The 3dπ level of SiF²²⁺ at R = 0.8 bohr

An electron in ℝ³ has H = −½Δ − 14/r_A − 9/r_B in atomic units, with A and B fixed 0.8 apart. In ξ = (r_A+r_B)/0.8 and η = (r_B−r_A)/0.8, 3dπ has axial angular momentum m = 1, no node in ξ and one node in η. We enclose the 3dπ eigenvalue E.

Bounds are rounded outwards (lower ones down, upper ones up). Gaps and percentages come from the printed numbers, unless stated otherwise.

At R = 0 the level is the 3d state of charge 23, at −529/18. 2pπ and 3dπ never cross, so at large R they end at −49/2 (n = 2 on A) and −98/9 (n = 3 on A), 3dπ with parabolic numbers n₁ = 0, n₂ = 1.

With E = −(25/8)p², 2r_Ar_B(H−E) splits into
X = −∂(ξ²−1)∂ + 1/(ξ²−1) + p²(ξ²−1) − 18.4ξ on ξ > 1 and Y = −∂(1−η²)∂ + 1/(1−η²) + p²(1−η²) − 4η on |η| < 1.
Let α be X's lowest eigenvalue, and β Y's second. Both grow with p, and they cancel at the p of 3dπ. So any p and λ with α ≥ λ ≥ −β prove E ≥ −(25/8)p², and the reverse inequalities prove the reverse.

For a lower bound take p = 2.93 and λ = −11.4, and put ν = 18.4/2p = 920/293 and x = 5.86(ξ−1). Expand in Laguerre functions, f = √x e^(−x/2) Σ cₖLₖ⁽¹⁾(x), whose squared norms go as the binomials C(k+1,1). X is the diagonal 11.72(k+1) − ν(ν−1) − 18.4, plus D†D with D = x d/dx + x/2 − 627/293, minus 2.93/(x+11.72). D†D is a sum of squares that link neighbouring k. The last term is −1/4 plus more squares, since f²x/(x+11.72) is the minimum of (f−d)² + xd²/11.72 over a second series d with coefficients dₖ. Dropping the squares that reach k ≥ 2 can only lower X + 11.4. It leaves a diagonal tail ≥ 21.1 and this form, exact in the proof and rounded here:
−2.249c₀² + 18.94c₁² + (1.640c₀ + 2c₁)² + 0.25(c₀ − d₀)² + 0.5(c₁ − d₁)² + 0.04266(d₀ − d₁)².
Gaussian elimination, here and below on the exact form, gives the pivots 0.293 (d₀), 0.477 (c₀), 0.534 (d₁), 0.753 (c₁). Each negative one counts an eigenvalue under λ, and with no negative pivot, α ≥ −11.4.

On series Σ (2l+1)uₗPₗ⁽¹⁾(η) of associated Legendre functions, Y − 11.4 has the form Σ C(l+1,2)[(2l+1)(l²+l−15.4)uₗ² + 4(l+2)(uₗ−uₗ₊₁)² + 8.5849(l+2)(l+3)(uₗ−uₗ₊₂)²/(2l+3)]. Dropping the squares that reach l ≥ 6 leaves a tail ≥ 26.6 and this symmetric 5×5 band matrix:
l | diagonal | to l+1 | to l+2 | pivot
1 | −7.596 | −12 | −20.60 | −7.60
2 | −7.415 | −48 | −73.58 | 11.5
3 | 217.5 | −120 | −171.7 | 253
4 | 847.6 | −240 | – | 189
5 | 2821 | – | – | 1908
With one negative pivot, β ≥ 11.4 and E ≥ −(25/8)(2.93)² ≥ −26.83.

For an upper bound keep every square, but set the coefficients with k ≥ 2 or l ≥ 6 to zero, which can only raise α and β. At p = 2.9, λ = −11.5 and ν = 92/29, X + 11.5 gives
−2.442c₀² + 18.32c₁² + (1.672c₀ + 2c₁)² + 2(0.6724c₁)² + 0.25(c₀ − d₀)² + 0.5(c₁ − d₁)² + 0.04310(d₀ − d₁)² + 0.1293d₁²,
which is about −2.0 at (d₀, c₀, d₁, c₁) = (4, 6, 0, −1), so α < −11.5. Y − 11.5 gives Σ C(l+1,2)[(2l+1)(l²+l−15.5)uₗ² + 4(l+2)(uₗ−uₗ₊₁)² + 8.41(l+2)(l+3)(uₗ−uₗ₊₂)²/(2l+3)]:
l | diagonal | to l+1 | to l+2 | pivot
1 | −8.316 | −12 | −20.18 | −8.32
2 | −10.41 | −48 | −72.09 | 6.90
3 | 209.4 | −120 | −168.2 | 207
4 | 1158 | −240 | – | −81.2
5 | 3764 | – | – | 6683
With 2 negative pivots, β < 11.5 and E < −26.28.

Keeping N Laguerre and L Legendre terms, and tuning p, gives these bounds on E. The spreads are the distances between the two bounds on α, and on β, at the true p.
N | L | α spread | β spread | lower | upper | gap/(−E) | time
0 | 0 | – | – | −67.5 | none | – | 6 ms
2 | 3 | 0.02 | 2 | −31.9 | −26.0 | 22% | 6 ms
2 | 5 | 0.02 | 0.1 | −26.69 | −26.46 | 0.87% | 6 ms
3 | 7 | 2×10⁻⁵ | 0.0004 | −26.47910 | −26.47842 | 0.0026% | 10 ms
3 | 9 | 2×10⁻⁵ | 5×10⁻⁷ | −26.478473 | −26.478445 | 0.00011% | 7 ms
4 | 9 | 2×10⁻⁷ | 5×10⁻⁷ | −26.4784529 | −26.4784517 | 4.5×10⁻⁶% | 7 ms
The first row, with no squares, solves 4p + 9.2/p − 84.64/p² = 16.65. With long cuts but one whole group of squares omitted, the bound is −45.1 without p²(1−η²) (70% too low), −36.9 without 4(1−η) (39% too low), −29.8 without D†D (13% too low) and −26.552 without the differences of the dₖ (0.28% too low).

Uncertified, the eigenfunctions of X and Y for 3dπ have ⟨ξ⟩ = 1.451, ⟨ξ²⟩ = 2.202, ⟨η⟩ = −0.284 and ⟨η²⟩ = 0.366. So ⟨1/r_A⟩ = (5/2)(1.451 − 0.284)/(2.202 − 0.366) = 1.59, ⟨1/r_B⟩ = (5/2)(1.451 + 0.284)/(2.202 − 0.366) = 2.36. Their unrounded values give ⟨−½Δ⟩ = 17.0 and, by the virial theorem, dE/dR = 12.

Going through the united atom's n = 3 shell, cuts that reach a gap of 0.01% before rounding give:
level | ξ, η nodes | p | N | L | E
3sσ | 2, 0 | 2.4 | 4 | 7 | [−17.292, −17.290]
3pσ | 1, 1 | 2.7 | 4 | 7 | [−23.306, −23.304]
3pπ | 1, 0 | 2.4 | 4 | 6 | [−18.746, −18.744]
3dσ | 0, 2 | 3.5 | 3 | 9 | [−39.116, −39.114]
3dπ | 0, 1 | 2.9 | 3 | 7 | [−26.480, −26.478]
3dδ | 0, 0 | 2.6 | 3 | 6 | [−20.733, −20.732]
This proves 3dσ < 3dπ < 3pσ < 3dδ < 3pπ < 3sσ.